Ising model on the fcc lattice, with J₁, J₂ and Y

The infinite fcc lattice consists of the integer points (x, y, z) with x + y + z even, with metric R² = x² + y² + z². Each site has a spin σ = ±1, and H = Σ J σᵢσⱼ + Σ Y σᵢσⱼσₖσₗ, counting each pair once, with couplings labelled by symmetry class. Y acts on every image of the tetrahedron (0,0,0), (2,0,0), (1,1,0), (1,0,1) (12 per site).

class | R² | example | pairs per site
1 | 2 | (0,0,0) to (1,1,0) | 6
2 | 4 | (0,0,0) to (2,0,0) | 3

Bound the ground-state energy per site, E₀, for (J₁, J₂, Y) = (5, 3, 1), (4, 1, 1), (3, 1, −1) and (−3, −1, 1).

With spatial averages C = ⟨σᵢσⱼ⟩ and U = ⟨σᵢσⱼσₖσₗ⟩, the energy per site is E = 6J₁C₁ + 3J₂C₂ + 12YU. An inequality that holds in every state of a small cluster can be averaged over all the cluster's symmetry images. That makes it a linear constraint on these moments in any configuration, periodic or not. Below, a, b, c, … are the values on a cluster's sites, in order, and brackets give the classes of their pairs. Each step adds a constraint that the last optimum violates, and minimizes E again. The steps were picked from a wider search, with the final certificate known.

For (5, 3, 1), E = 30C₁ + 9C₂ + 12U. Term by term, E ≥ −51 at the moments (C₁, C₂, U) = (−1, −1, −1).
On the equilateral triangle a (0,0,0), b (1,1,0), c (1,0,1) [all pairs in class 1], ⟨(a+b+c)²⟩ = 3 + 6C₁ ≥ 1, as the sum is odd, so L₁ = 1 + 3C₁ ≥ 0. It was −2 at the last optimum; now linear programming gives E ≥ −31 at (−1/3, −1, −1).
On the right triangle a (0,0,0), b (2,0,0), c (1,1,0) [ac, bc in class 1; ab in 2], (a+b+c)² ≥ 1 gives L₂ = 1 + 2C₁ + C₂ ≥ 0. It was −2/3; now E ≥ −25 at (−1/3, −1/3, −1).
On the tetrahedron a (0,0,0), b (2,0,0), c (1,1,0), d (1,0,1) [ac, ad, bc, bd, cd in 1; ab in 2; abcd in U], ⟨(1−a)(1−b)(1−c)(1−d) + (1+a)(1+b)(1+c)(1+d)⟩ = 2 + 10C₁ + 2C₂ + 2U, so L₃ = 1 + 5C₁ + C₂ + U ≥ 0. It was −2; now E ≥ −15 at (1/5, −1, −1).
On the sites of L₃, ⟨(1−a)(1−b)(1+c)(1+d) + (1+a)(1+b)(1−c)(1−d)⟩ = 2 − 6C₁ + 2C₂ + 2U, so L₄ = 1 − 3C₁ + C₂ + U ≥ 0. It was −8/5; now E ≥ −12 at (0, 0, −1).
On a (1,−1,0), b (0,0,0), c (2,0,0), d (1,1,0), e (1,0,1), add these lines, whose means follow the arrows:
  2(ab + ac + bd + cd) + ae + be + ce + de → 12C₁
  2(ad + bc) → 4C₂
  3(abce + abde + acde + bcde) → 12U
Over 2⁵ states the least sum is −4, so L₅ = 1 + 3C₁ + C₂ + 3U ≥ 0. It was −2; now E ≥ −9 at (0, −1, 0).
The certificate is E + 9 = (9/2)L₃ + (5/2)L₅ + 2(1 + C₂), in which no term is negative. From above, a search of periodic cells suggests σ = −1 only where x + y − z ≡ 0 mod 4 (2-site cell, L1₁ order). Per cell 6 of 12 and 6 of 6 pairs are antiparallel, which matches the optimum, so E₀ = −9.
Relative to the ordering energy (a uniformly random configuration’s energy minus this one’s), 9, the gap went 467%, 244%, 178%, 67%, 33%, 0, and dropping one constraint reopens it to 30% (L₃) or 33% (L₅). For general couplings the multipliers are (3J₁ − 6Y)/2 on L₃, (10Y − J₁)/2 on L₅ and 3J₂ − J₁ − 2Y on (1 + C₂). Varying Y alone, the proof holds for 1/2 ≤ Y ≤ 2. Above 2 the structure is beaten by σ = −1 only where y ≡ 0 mod 2 (2-site cell, L1₀ order), with moments (−1/3, 1, −1/3).

For (4, 1, 1), E = 24C₁ + 3C₂ + 12U. With L₁ to L₅, E ≥ −9 at (−1/3, 1, −1/3).
The certificate is E + 9 = 3L₃ + 3L₅ + 3(1 − C₂). Take σ = −1 only where y ≡ 0 mod 2 (2-site cell, L1₀ order). Per cell 8 of 12 and 0 of 6 pairs are antiparallel, which matches the optimum, so E₀ = −9.
Relative to the ordering energy, 9, dropping one constraint reopens the gap to 53% (L₅). Dropping just L₃ costs nothing. The simpler choice of σ = +1 everywhere has moments (1, 1, 1), so the certificate's nonzero terms are L₃ = 8 and L₅ = 8, and it lies 3·8 + 3·8 = 48 above the lower bound.

For (3, 1, −1), E = 18C₁ + 3C₂ − 12U. With L₁ to L₅, E ≥ −19 at (−1/3, −1/3, 1).
On a (1,−1,0), b (0,0,0), c (2,0,0), d (1,1,0), e (1,0,1) [ab, ac, ae, bd, be, cd, ce, de in 1; ad, bc in 2], ⟨(a+b+c+d+e)²⟩ = 5 + 16C₁ + 4C₂ ≥ 1, so L₆ = 1 + 4C₁ + C₂ ≥ 0. It was −2/3; now E ≥ −17 at (−1/3, 1/3, 1).
On the tetrahedron a (0,0,0), b (2,0,0), c (1,1,0), d (1,0,1), add:
  cd → C₁
  −ab → −C₂
  −abcd → −U
Over 2⁴ states the least sum is −1, so L₇ = 1 + C₁ − C₂ − U ≥ 0. It was −2/3; now E ≥ −81/5 at (−1/5, −1/5, 1).
On the sites of L₅, add:
  2(ab + ac + bd + cd) − (ae + be + ce + de) → 4C₁
  2(ad + bc) → 4C₂
  −3(abce + abde + acde + bcde) → −12U
Over 2⁵ states the least sum is −4, so L₈ = 1 + C₁ + C₂ − 3U ≥ 0. It was −12/5; now E ≥ −9 at (−1/3, 1/3, 1/3).
The certificate is E + 9 = 3L₆ + 3L₇ + 3L₈. Take σ = −1 only where 2x + z ≡ 0, 1 mod 4 (4-site cell, chalcopyrite-like order). Per cell 16 of 24 and 4 of 12 pairs are antiparallel, which matches the optimum, so E₀ = −9.
Relative to the ordering energy, 9, the gap went 111%, 89%, 80%, 0, and dropping one constraint reopens it to 7.4% (L₇) or 80% (L₈). Dropping just L₆ costs nothing. As C₁ = −1/3 + (2/9)L₆ + (1/6)L₇ − (1/18)L₈, any configuration within ε of E₀ has −1/3 − (1/54)ε ≤ C₁ ≤ −1/3 + (2/27)ε.

For (−3, −1, 1), E = −18C₁ − 3C₂ + 12U. With L₁ to L₈, E ≥ −21 at (1/3, 1, −1).
On the sites of L₇, add:
  −cd → −C₁
  −ab → −C₂
  abcd → U
Over 2⁴ states the least sum is −1, so L₉ = 1 − C₁ − C₂ + U ≥ 0. It was −4/3; now E ≥ −57/5 at (1/5, 1/5, −3/5).
On the regular octahedron a (1,0,−1), b (1,−1,0), c (0,0,0), d (2,0,0), e (1,1,0), f (1,0,1), add:
  ab + ac + ad + ae + bc + bd + bf + ce + cf + de + df + ef → 12C₁
  4(af + be + cd) → 12C₂
  5(abcd + abce + abcf + abde + abdf + acde + acef + adef + bcdf + bcef + bdef + cdef) → 60U
Over 2⁶ states the least sum is −12, so L₁₀ = 1 + C₁ + C₂ + 5U ≥ 0. It was −8/5; now E ≥ −11 at (1/3, 1/3, −1/3).
The certificate is E + 11 = (15/4)L₄ + 7L₉ + (1/4)L₁₀. Take σ = −1 only where z ≡ 0, 1 mod 4 (4-site cell). Per cell 8 of 24 and 4 of 12 pairs are antiparallel, which matches the optimum, so E₀ = −11.
Relative to the ordering energy, 11, the gap went 91%, 3.6%, 0, and dropping one constraint reopens it to 91% (L₄), 64% (L₉) or 3.6% (L₁₀). For general couplings the multipliers are (3J₂ − 6J₁)/4 on L₄, 2Y − J₁ − 2J₂ on L₉ and (2J₁ + J₂ + 8Y)/4 on L₁₀. Varying J₂ alone, the proof holds for −2 ≤ J₂ ≤ 5/2. Below −2 the structure is beaten by σ = +1 everywhere, with moments (1, 1, 1). Above 5/2 it is beaten by σ = −1 only where x + y − z ≡ 0 mod 4 (2-site cell, L1₁ order), with moments (0, −1, 0).

The searches whose results were kept took 2 s.